Li₄¹¹⁺ as a trapezoid: a lower bound from the local energy of a combination of Slater functions

An electron moves around these fixed nuclei, with positions (x, y, z) in bohr:
  1: charge 3 at (−0.52, 0.6, 0)
  2: charge 3 at (−0.52, −0.6, 0)
  3: charge 3 at (0.52, 1.2, 0)
  4: charge 3 at (0.52, −1.2, 0)
E is the ground-state energy. In atomic units, without the constant repulsion between the nuclei, H = −∇²/2 + V, where V is the sum over the nuclei of −(charge)/(distance from the nucleus). Write Δ for ∇².
A variational calculation with many Gaussians gives E ≈ −11.56 (computed). The task is to prove a lower bound without a basis set.

Terms that are alike share a coefficient, and are written as sums:
  Σ is over all the nuclei
  Σ_A is over nuclei 1 and 2
  Σ_K is over the pair (1, 2), 1.2 apart
  Σ_L is over the pairs (1, 3) and (2, 4), 1.2 apart
  Σ_M is over the pair (3, 4), 2.4 apart
Inside a sum, a is the electron's distance from the first nucleus and b from the second. So |∇a| = 1 and Δa = 2/a, and c = ∇a·∇b is the cosine of the angle between the directions to the two nuclei. Also r² = x² + y² + z².

For a positive function P, which may have cusps but no kink across a surface, the local energy of φ = P is
  W = Hφ/φ = V − ΔP/(2P).
For any state ψ, integration by parts gives ⟨ψ|H − W|ψ⟩ = ∫|∇ψ − ψ∇φ/φ|²/2 ≥ 0, so E ≥ inf W (Barta's inequality). If P is a linear combination of fixed functions, W ≥ a given bound is one linear constraint on the coefficients for each point, so the best bound comes from linear programs, and needs no integrals. Only a few constraints are active. Adding a multiple of f to P changes W at the rate ((V − W)f − Δf/2)/P. The sum of these rates, weighted by the active constraints' Lagrange multipliers, is the rate at which the best bound starts to change, so it gives the coefficient's sign. The exception is an f that outgrows P far away, as a negative coefficient would then make P negative. Limits are for ε → 0⁺. Where W diverges, the constraint is that its leading coefficient is not negative, and the rates are those of that coefficient. The rates use the printed coefficients. Multipliers and optimized values are only computed. The multipliers add up to 1, apart from those where W diverges, and negligible ones are left out. “Proved” means that P > 0 and W ≥ the bound were verified for all configurations by interval arithmetic on boxes, with 1/r as a coordinate far away, and with each pole bounded through its coefficient. Proved bounds are rounded down, and the gaps and their percentages come from the bounds and E as printed.

Far away, W tends to −k²/2 if P falls off as exp(−kr), so the bound can only approach E if k ≤ √(−2E) ≈ 4.81. Start with equal orbitals on all the nuclei, P = Σ(exp(−4.3a)). At a nucleus, W has a pole with coefficient 4.3/P minus the charge. For one nucleus of each kind:
  nucleus 1: P ≈ 1.012, coefficient 1.249
  nucleus 3: P ≈ 1.006, coefficient 1.274
No pole is negative, and E ≥ −16.2 is proved, which leaves a gap of 4.6 to the computed E. W is lowest at (−0.05, 0, 0), 0.76 from nuclei 1 and 2, which is constraint (1).

Each new term comes from a scan of simple ones, with exponents and constants sized from the variational calculation. Every candidate in turn is added, with all the coefficients roughly optimized, and is set aside if that fails or makes them very large. One of the rest is picked by how close its bound comes to the computed E, with a penalty for a long formula. The other candidates shown are sampled afterwards, favouring those that gain, but leaving out any that beat it or nearly tie. Pairs of the candidates shown are tried too, though some may be skipped. A pair is kept only if it looks clearly better than those tried that include the term picked and have no tiny coefficient. The search also tries dropping a term that it added earlier. These tries are reported only when they are adopted.

Round 1. About 90 candidates are tried for a term βf, including these:
  f = Σ_A(a² exp(−4.3a)), Δf = Σ_A((6 − 25.8a + 18.49a²) exp(−4.3a)). It outgrows P far away, so β ≥ 0.
  f = Σ_A(a² exp(−6a)), Δf = Σ_A((6 − 36a + 36a²) exp(−6a)).
  f = Σ_A(a³ exp(−4.3a)), Δf = Σ_A((12a − 34.4a² + 18.49a³) exp(−4.3a)). It outgrows P far away, so β ≥ 0.
  f = Σ_A(a² exp(−15a)), Δf = Σ_A((6 − 90a + 225a²) exp(−15a)).
With all the coefficients optimized again:
  f | rate at (1) | best β | bound
  Σ_A(a² exp(−4.3a)) | 3.4 | 2.4 | −13.8
  Σ_A(a² exp(−6a)) | 0.62 | 8.4 | −15.4
  Σ_A(a³ exp(−4.3a)) | 2.8 | 2.1 | −14.7
  Σ_A(a² exp(−15a)) | −0.0084 | −38 | −16.1
Keep Σ_A(a² exp(−4.3a)), so that P = Σ(exp(−4.3a)) + β Σ_A(a² exp(−4.3a)).
With β = 2.4, E ≥ −13.9 is proved, which leaves a gap of 2.3.
At the optimum, the active constraints are:
  (1) (0.14, 0.85, 0), 0.52 from nucleus 3: multiplier 0.57
  (2) (−0.41, 0.35, 0), 0.27 from nucleus 1: multiplier 0.43

Round 2. About 90 candidates are tried for a term γf, including these:
  f = Σ_M(exp(−2.15a − 2.15b)/(a + b)), Δf = Σ_M((−4.3/(a(a + b)) − 4.3/(b(a + b)) + 9.245(1 + c)/(a + b) − 2/(a(a + b)²) − 2/(b(a + b)²) + 8.6(1 + c)/(a + b)² + 4(1 + c)/(a + b)³) exp(−2.15a − 2.15b)).
  f = Σ_L((b − a) exp(−4.3b)), Δf = Σ_L((−2/a + 2/b − 8.6(b − a)/b + 8.6(c − 1) + 18.49(b − a)) exp(−4.3b)).
  f = Σ_M((a² − b²) exp(−6a) + (b² − a²) exp(−6b)), Δf = Σ_M((−36a + 12b²/a + 36a² − 36b² + 24bc) exp(−6a) + (12a²/b − 36b − 36a² + 24ac + 36b²) exp(−6b)).
  f = Σ_A(exp(−4.3a)), Δf = Σ_A((18.49 − 8.6/a) exp(−4.3a)).
  f = Σ_M((a + b) exp(−2.15a − 2.15b)), Δf = Σ_M((2/a − 4.3(a + b)/a + 2/b − 4.3(a + b)/b − 8.6(1 + c) + 9.245(1 + c)(a + b)) exp(−2.15a − 2.15b)).
  f = Σ_M(b exp(−4.3a) + a exp(−4.3b)), Δf = Σ_M((2/b − 8.6b/a + 18.49b − 8.6c) exp(−4.3a) + (2/a − 8.6a/b + 18.49a − 8.6c) exp(−4.3b)).
With all the coefficients optimized again:
  f | rates at (1), (2) | weighted sum | best γ | bound
  Σ_M(exp(−2.15a − 2.15b)/(a + b)) | 0.023, −0.0063 | 0.010 | 9.6 | −13.80
  Σ_L((b − a) exp(−4.3b)) | 3.8, −0.052 | 2.1 | 0.092 | −13.73
  Σ_M((a² − b²) exp(−6a) + (b² − a²) exp(−6b)) | 8.9, 0.060 | 5.1 | 0.071 | −13.72
  Σ_A(exp(−4.3a)) | −0.614, 1.26 | 0.19 | 0.59 | −13.80
  Σ_M((a + b) exp(−2.15a − 2.15b)) | 0.15, −0.044 | 0.067 | 2.0 | −13.79
  Σ_M(b exp(−4.3a) + a exp(−4.3b)) | −1.8, −0.22 | −1.1 | −0.20 | −13.68
Keep Σ_M(b exp(−4.3a) + a exp(−4.3b)), so that P = Σ(exp(−4.3a)) + β Σ_A(a² exp(−4.3a)) + γ Σ_M(b exp(−4.3a) + a exp(−4.3b)).
With γ = −0.2 and β = 2, E ≥ −13.7 is proved, which leaves a gap of 2.1.

Round 3. About 90 candidates are tried for a term δf, including these:
  f = z² exp(−6√(0.5 + r²)), Δf = (2 + 36r²z²/(0.5 + r²) + 6r²z²/((0.5 + r²)√(0.5 + r²)) − 42z²/√(0.5 + r²)) exp(−6√(0.5 + r²)).
  f = Σ_A(exp(−4.3a)/(1 + a)), Δf = Σ_A((−8.6/(a(1 + a)) + 18.49/(1 + a) − 2/(a(1 + a)²) + 8.6/(1 + a)² + 2/(1 + a)³) exp(−4.3a)).
  f = Σ_A(exp(−4.3a)/(0.5 + a)), Δf = Σ_A((−8.6/(a(0.5 + a)) + 18.49/(0.5 + a) − 2/(a(0.5 + a)²) + 8.6/(0.5 + a)² + 2/(0.5 + a)³) exp(−4.3a)).
  f = Σ_M(exp(−2.15a − 2.15b)/(a + b)).
  f = Σ_K(exp(−2.15a − 2.15b)), Δf = Σ_K((−4.3/a − 4.3/b + 9.245(1 + c)) exp(−2.15a − 2.15b)).
With all the coefficients optimized again:
  f | best δ | bound
  z² exp(−6√(0.5 + r²)) | −6.6 | −13.58
  Σ_A(exp(−4.3a)/(1 + a)) | −0.42 | −13.46
  Σ_A(exp(−4.3a)/(0.5 + a)) | −0.19 | −13.37
  Σ_M(exp(−2.15a − 2.15b)/(a + b)) | no gain (meaning under about 1% of what is left to gain)
  Σ_K(exp(−2.15a − 2.15b)) | 0.45 | −13.49
Keep Σ_A(exp(−4.3a)/(0.5 + a)), so that P = Σ(exp(−4.3a)) + β Σ_A(a² exp(−4.3a)) + γ Σ_M(b exp(−4.3a) + a exp(−4.3b)) + δ Σ_A(exp(−4.3a)/(0.5 + a)).
With δ = −0.18, γ = −0.2 and β = 1.87, E ≥ −13.42 is proved, which leaves a gap of 1.9.

Round 4. So far k = 4.3. Try other values in P = Σ(exp(−ka)) + β Σ_A(a² exp(−ka)) + γ Σ_M(b exp(−ka) + a exp(−kb)) + δ Σ_A(exp(−ka)/(0.5 + a)), optimizing the coefficients for each:
  k = 3.4: −13.31
  k = 3.8: −13.27
  k = 4.1: −13.25
  k = 4.3: −13.37
  k = 4.5: −13.56
  k = 4.8: −14.00
Keep k = 4.1, so that P = Σ(exp(−4.1a)) + β Σ_A(a² exp(−4.1a)) + γ Σ_M(b exp(−4.1a) + a exp(−4.1b)) + δ Σ_A(exp(−4.1a)/(0.5 + a)).
With δ = −0.16, γ = −0.2 and β = 1.5, E ≥ −13.31 is proved, which leaves a gap of 1.8.

Round 5. About 90 candidates are tried for a term ηf, including these:
  f = Σ_K(exp(−4.1a − 2.05b) + exp(−2.05a − 4.1b)), Δf = Σ_K((−8.2/a − 4.1/b + 4.2025(5 + 4c)) exp(−4.1a − 2.05b) + (−4.1/a − 8.2/b + 4.2025(5 + 4c)) exp(−2.05a − 4.1b)).
  f = Σ_K((a − b)² exp(−2.05a − 2.05b)), Δf = Σ_K((4(a − b)/a − 4.1(a − b)²/a − 4(a − b)/b − 4.1(a − b)²/b + 4(1 − c) + 8.405(1 + c)(a − b)²) exp(−2.05a − 2.05b)).
  f = Σ_K((a + b)² exp(−2.05a − 2.05b)), Δf = Σ_K((4(a + b)/a − 4.1(a + b)²/a + 4(a + b)/b − 4.1(a + b)²/b + 4(1 + c) − 16.4(1 + c)(a + b) + 8.405(1 + c)(a + b)²) exp(−2.05a − 2.05b)).
  f = Σ_A(a² exp(−6a)).
With all the coefficients optimized again:
  f | best η | bound
  Σ_K(exp(−4.1a − 2.05b) + exp(−2.05a − 4.1b)) | 0.32 | −13.18
  Σ_K((a − b)² exp(−2.05a − 2.05b)) | no gain
  Σ_K((a + b)² exp(−2.05a − 2.05b)) | −0.51 | −13.09
  Σ_A(a² exp(−6a)) | no gain
Keep Σ_K((a + b)² exp(−2.05a − 2.05b)), so that P = Σ(exp(−4.1a)) + β Σ_A(a² exp(−4.1a)) + γ Σ_M(b exp(−4.1a) + a exp(−4.1b)) + δ Σ_A(exp(−4.1a)/(0.5 + a)) + η Σ_K((a + b)² exp(−2.05a − 2.05b)).
With η = −0.5, δ = −0.18, γ = −0.19 and β = 1.87, E ≥ −13.13 is proved, which leaves a gap of 1.6.

Round 6. About 80 candidates are tried for a term ζf, including these:
  f = Σ_A(exp(−4.1a)), Δf = Σ_A((16.81 − 8.2/a) exp(−4.1a)).
  f = Σ_K(exp(−3a − 3b)), Δf = Σ_K((−6/a − 6/b + 18 + 18c) exp(−3a − 3b)).
  f = Σ_M((a − b)² exp(−2.05a − 2.05b)), Δf = Σ_M((4(a − b)/a − 4.1(a − b)²/a − 4(a − b)/b − 4.1(a − b)²/b + 4(1 − c) + 8.405(1 + c)(a − b)²) exp(−2.05a − 2.05b)).
  f = Σ_M(exp(−2.05a − 2.05b)/(a + b)), Δf = Σ_M((−4.1/(a(a + b)) − 4.1/(b(a + b)) + 8.405(1 + c)/(a + b) − 2/(a(a + b)²) − 2/(b(a + b)²) + 8.2(1 + c)/(a + b)² + 4(1 + c)/(a + b)³) exp(−2.05a − 2.05b)).
  f = Σ_M(exp(−4.1a − 2.05b) + exp(−2.05a − 4.1b)), Δf = Σ_M((−8.2/a − 4.1/b + 4.2025(5 + 4c)) exp(−4.1a − 2.05b) + (−4.1/a − 8.2/b + 4.2025(5 + 4c)) exp(−2.05a − 4.1b)).
  f = Σ_A(a exp(−6a)), Δf = Σ_A((2/a − 24 + 36a) exp(−6a)).
  f = Σ_L((a + b) exp(−2.05a − 2.05b)), Δf = Σ_L((2/a − 4.1(a + b)/a + 2/b − 4.1(a + b)/b − 8.2(1 + c) + 8.405(1 + c)(a + b)) exp(−2.05a − 2.05b)).
With all the coefficients optimized again:
  f | best ζ | bound
  Σ_A(exp(−4.1a)) | 0.48 | −13.01
  Σ_K(exp(−3a − 3b)) | no gain
  Σ_M((a − b)² exp(−2.05a − 2.05b)) | 0.35 | −13.07
  Σ_M(exp(−2.05a − 2.05b)/(a + b)) | no gain
  Σ_M(exp(−4.1a − 2.05b) + exp(−2.05a − 4.1b)) | no gain
  Σ_A(a exp(−6a)) | 0.86 | −12.99
  Σ_L((a + b) exp(−2.05a − 2.05b)) | 0.028 | −13.06
Some of their pairs, including the one that looked best, as ζf + κg:
  f | g | best ζ, κ | bound
  Σ_M((a − b)² exp(−2.05a − 2.05b)) | Σ_L((a + b) exp(−2.05a − 2.05b)) | −2.2, 0.27 | −13.03
  Σ_A(a exp(−6a)) | Σ_L((a + b) exp(−2.05a − 2.05b)) | 1.9, 0.13 | −12.97
  Σ_M((a − b)² exp(−2.05a − 2.05b)) | Σ_M(exp(−4.1a − 2.05b) + exp(−2.05a − 4.1b)) | 0.34, −0.53 | −13.07
  Σ_K(exp(−3a − 3b)) | Σ_L((a + b) exp(−2.05a − 2.05b)) | 4.1, 1.6 | −12.59
Keep Σ_K(exp(−3a − 3b)) and Σ_L((a + b) exp(−2.05a − 2.05b)), so that P = Σ(exp(−4.1a)) + β Σ_A(a² exp(−4.1a)) + γ Σ_M(b exp(−4.1a) + a exp(−4.1b)) + δ Σ_A(exp(−4.1a)/(0.5 + a)) + η Σ_K((a + b)² exp(−2.05a − 2.05b)) + ζ Σ_K(exp(−3a − 3b)) + κ Σ_L((a + b) exp(−2.05a − 2.05b)).
With κ = 1.7, ζ = 4, η = 0.9, δ = −0.07, γ = −0.25 and β = −0.3, E ≥ −12.61 is proved, which leaves a gap of 1.1.

In all, P = Σ(exp(−4.1a)) − 0.3 Σ_A(a² exp(−4.1a)) − 0.25 Σ_M(b exp(−4.1a) + a exp(−4.1b)) − 0.07 Σ_A(exp(−4.1a)/(0.5 + a)) + 0.9 Σ_K((a + b)² exp(−2.05a − 2.05b)) + 4 Σ_K(exp(−3a − 3b)) + 1.7 Σ_L((a + b) exp(−2.05a − 2.05b))
gives E ≥ −12.61. The gap is 9.1% of the binding energy, −E.